A particle in a wavy disc with the harmonics 1, 2 and 3

A hard wall follows (1.5ρ cos t, ρ sin t), with ρ = 1 + 0.15 cos t − 0.1 cos 2t − 0.05 cos 3t. Bound the lowest eigenvalue λ of the continuum −∇² inside.

Bounds, including those on the sums u and v, are rounded outwards (lower ones down, upper ones up). Percentages come from the printed bounds.

The area is 1.52625π, so Faber–Krahn gives λ ≥ 3.789. In polar coordinates, these two sums solve −∇²ψ = k²ψ exactly, for k = 1.95 and 1.98:

u = J₀(1.95r) + 0.38 J₁(1.95r) cos θ + 0.35 J₂(1.95r) cos 2θ − 0.12 J₃(1.95r) cos 3θ + 0.03 J₄(1.95r) cos 4θ − 0.53 J₅(1.95r) cos 5θ
v = J₀(1.98r) + 0.38 J₁(1.98r) cos θ + 0.34 J₂(1.98r) cos 2θ − 0.12 J₃(1.98r) cos 3θ + 0.02 J₄(1.98r) cos 4θ − 0.51 J₅(1.98r) cos 5θ

Along the part of the wall that symmetry doesn't repeat, with each term rounded to four decimals and left out if that gives zero:

t | r, θ | u on the wall | v on the wall
0° | 1.500, 0.0° | −0.2336 + 0.1393 + 0.1695 − 0.0355 + 0.0037 − 0.0205 = 0.0229 | −0.2497 + 0.1331 + 0.1651 − 0.0364 + 0.0026 − 0.0210 = −0.0063
15° | 1.506, 10.1° | −0.2375 + 0.1356 + 0.1591 − 0.0308 + 0.0028 − 0.0132 = 0.0160 | −0.2536 + 0.1295 + 0.1549 − 0.0316 + 0.0020 − 0.0136 = −0.0124
30° | 1.503, 21.1° | −0.2358 + 0.1292 + 0.1258 − 0.0161 + 0.0004 + 0.0054 = 0.0089 | −0.2519 + 0.1234 + 0.1225 − 0.0165 + 0.0003 + 0.0056 = −0.0166
45° | 1.455, 33.7° | −0.2001 + 0.1256 + 0.0646 + 0.0064 − 0.0023 + 0.0176 = 0.0118 | −0.2171 + 0.1208 + 0.0631 + 0.0066 − 0.0016 + 0.0181 = −0.0101
60° | 1.346, 49.1° | −0.1085 + 0.1154 − 0.0231 + 0.0242 − 0.0025 + 0.0053 = 0.0108 | −0.1270 + 0.1125 − 0.0226 + 0.0250 − 0.0017 + 0.0055 = −0.0083
75° | 1.208, 68.1° | 0.0254 + 0.0750 − 0.1071 + 0.0208 + 0.0001 − 0.0075 = 0.0067 | 0.0063 + 0.0739 − 0.1055 + 0.0215 + 0.0001 − 0.0077 = −0.0114
90° | 1.100, 90.0° | 0.1411 − 0.1344 + 0.0013 = 0.0080 | 0.1226 − 0.1328 + 0.0009 = −0.0093
105° | 1.054, 111.9° | 0.1922 − 0.0811 − 0.0922 − 0.0151 + 0.0040 = 0.0078 | 0.1741 − 0.0807 − 0.0913 − 0.0156 + 0.0041 = −0.0094
120° | 1.060, 130.9° | 0.1857 − 0.1422 − 0.0184 − 0.0141 − 0.0011 − 0.0018 = 0.0081 | 0.1676 − 0.1414 − 0.0182 − 0.0146 − 0.0008 − 0.0019 = −0.0093
135° | 1.094, 146.3° | 0.1472 − 0.1785 + 0.0514 − 0.0035 − 0.0009 − 0.0049 = 0.0108 | 0.1287 − 0.1772 + 0.0508 − 0.0036 − 0.0006 − 0.0051 = −0.0070
150° | 1.142, 158.9° | 0.0960 − 0.1958 + 0.1039 + 0.0090 + 0.0002 − 0.0016 = 0.0117 | 0.0772 − 0.1939 + 0.1026 + 0.0094 + 0.0001 − 0.0017 = −0.0063
165° | 1.183, 169.9° | 0.0517 − 0.2015 + 0.1363 + 0.0188 + 0.0013 + 0.0046 = 0.0112 | 0.0327 − 0.1990 + 0.1344 + 0.0194 + 0.0009 + 0.0047 = −0.0069
180° | 1.200, 180.0° | 0.0341 − 0.2023 + 0.1473 + 0.0225 + 0.0018 + 0.0077 = 0.0111 | 0.0151 − 0.1996 + 0.1452 + 0.0232 + 0.0012 + 0.0079 = −0.0070

A fine grid with a bound on the second derivative proves u ≥ 0.0066 and v ≤ −0.0062 on the whole wall. As v(0) = 1, a nodal domain of v lies inside, so λ ≤ 1.98² = 3.9204. If u were negative somewhere inside, that nodal domain would have the level 1.95², and so by Faber–Krahn an area of at least 1.520π. For r ≤ 0.1, |Jₘ(x)| ≤ (x/2)ᵐ/m! gives u ≥ J₀(0.195) − 0.039 > 0. The remaining area 1.51625π is too small. So u is positive, and by Barta λ ≥ 1.95² = 3.8025. Linear programs for the coefficients, which must leave a margin for the gaps in the grid, give:

highest order | lower | upper | gap/upper | time
0 | 2.54 | 5.24 | 52% | 0.1 s
1 | 3.10 | 4.78 | 35% | 0.2 s
2 | 3.71 | 4.04 | 8.2% | 0.2 s
4 | 3.80 | 3.92 | 3.1% | 0.3 s
7 | 3.8571 | 3.8672 | 0.26% | 0.4 s
11 | 3.8610 | 3.8633 | 0.060% | 0.7 s
17 | 3.86184 | 3.86245 | 0.016% | 1.0 s

The best lower bound, 3.86184, beats Faber–Krahn by 1.9%.